Three proposed lower bounds for masses 5, 1 and 1 and charges −1, −1 and 2

In the 3D continuum (ħ = 1), three particles with masses 5, 1 and 1 and charges −1, −1 and 2 have
H = p₁²/10 + p₂²/2 + p₃²/2 + 1/r₁₂ − 2/r₁₃ − 2/r₂₃.
E is the bottom of the spectrum at zero total momentum, with no exchange symmetry imposed.
Test these claims.
(a) With reduced masses 5/6 and 1/2, the cross term p₁·p₂ vanishes for s orbitals and the repulsion is positive, so E ≥ −5/3 − 1.
(b) Particle 1 has at least −5/3, and screens particle 2's attraction from 2 to 1, so E ≥ −5/3 − (1/2)·1²/2.
(c) With reduced masses the bare state is exp(−5r₁₃/3 − r₂₃), where ⟨r₁₂⟩ ≤ 1.794. Bazley's projection gives E ≥ −8/3 + min(1/1.794, 3/4).

Final and intermediate bounds are rounded outwards (lower ones down, upper ones up) unless marked otherwise, with their coefficients rounded in the safe direction and the masses around a fixed centre up. The gap comes from the printed bounds.

1. A trial state. Any state's mean energy bounds E from above. Put r₁₂ = x + y, r₁₃ = x + z, r₂₃ = y + z, with volume r₁₂r₁₃r₂₃ dx dy dz. For the weight exp(−αx − βy − γz), let Π = αβγ. In units of 1/Π³, the overlap (the integral of 1) is 2(α + β + γ)(αβ + αγ + βγ) − 4Π, and the integral of 1/r₁₂ is 2α²β² + (α + β + γ)Π. By parts, ψ = e^(−F) has ⟨p²⟩ = ⟨∇²F⟩/2. Take ψ = exp(−r₁₂/2 − 3r₁₃ − r₂₃).
ψ² has (α, β, γ) = (7, 3, 8), Π = 168 and overlap 2·18·101 − 4·168 = 2964. 1/r₁₂ gives 2·21² + 3024 = 3906, 1/r₁₃ gives 2·56² + 3024 = 9296 and 1/r₂₃ gives 2·24² + 3024 = 4176.
Then p₁² gives (1/2)·3906 + 3·9296 = 29841, p₂² gives (1/2)·3906 + 4176 = 6129 and p₃² gives 3·9296 + 4176 = 32064. The kinetic energy is 0.1·29841 + (1/2)·6129 + (1/2)·32064 = 22080.6 and the net attraction is −3906 + 2·9296 + 2·4176 = 23038.
Multiplying the exponents by λ gives ⟨H⟩ ≤ 7.4496λ² − 7.7726λ. At λ ≈ 0.5217, E ≤ −7.7726²/(4·7.4496) ≤ −2.027.

2. A bound that holds. Since p₃² = (p₁ + p₂)² = 0.28p₁² − 7p₂²/18 + (25/18)(0.72p₁ + p₂)², the kinetic energy is at least that of masses 2.09 and 1.64 around a fixed centre. Without 1/r₁₂ the ground state is exp(−4.18r₁₃ − 3.28r₂₃), at −4.18 − 3.28 = −7.46, and the next level is 2.46 higher. The bare ground state has ⟨r₁₂⟩ = 3/8.36 + 3/6.56 − (3·4.18² + 7·4.18·3.28 + 3·3.28²)/(2·7.46³) ≤ 0.5986, so by Cauchy–Schwarz 1/r₁₂ is at least 1/0.5986 times its projector. That lifts this one state and leaves the next level where it is.
E ≥ −7.46 + min(1/0.5986, 2.46) ≥ −5.790.

3. The claims.
(a) comes to about −2.667, which the bounds here don't decide. The argument fails. The term p₁·p₂ takes both signs, and a correlated state can make it negative.
(b) comes to −1.917 (rounded down), and is false: the trial state lies at least 0.11 below it. By Newton's theorem 1/r₂₃ is the most that a spherical cloud can repel, so this is an upper bound.
(c) comes to about −2.109, which the bounds here don't decide. The argument fails. That state isn't an eigenfunction without repulsion. The term p₁·p₂ takes both signs, and a correlated state can make it negative.

Result: −5.790 ≤ E ≤ −2.027. The gap is 186% of the trial state's total binding, 2.027.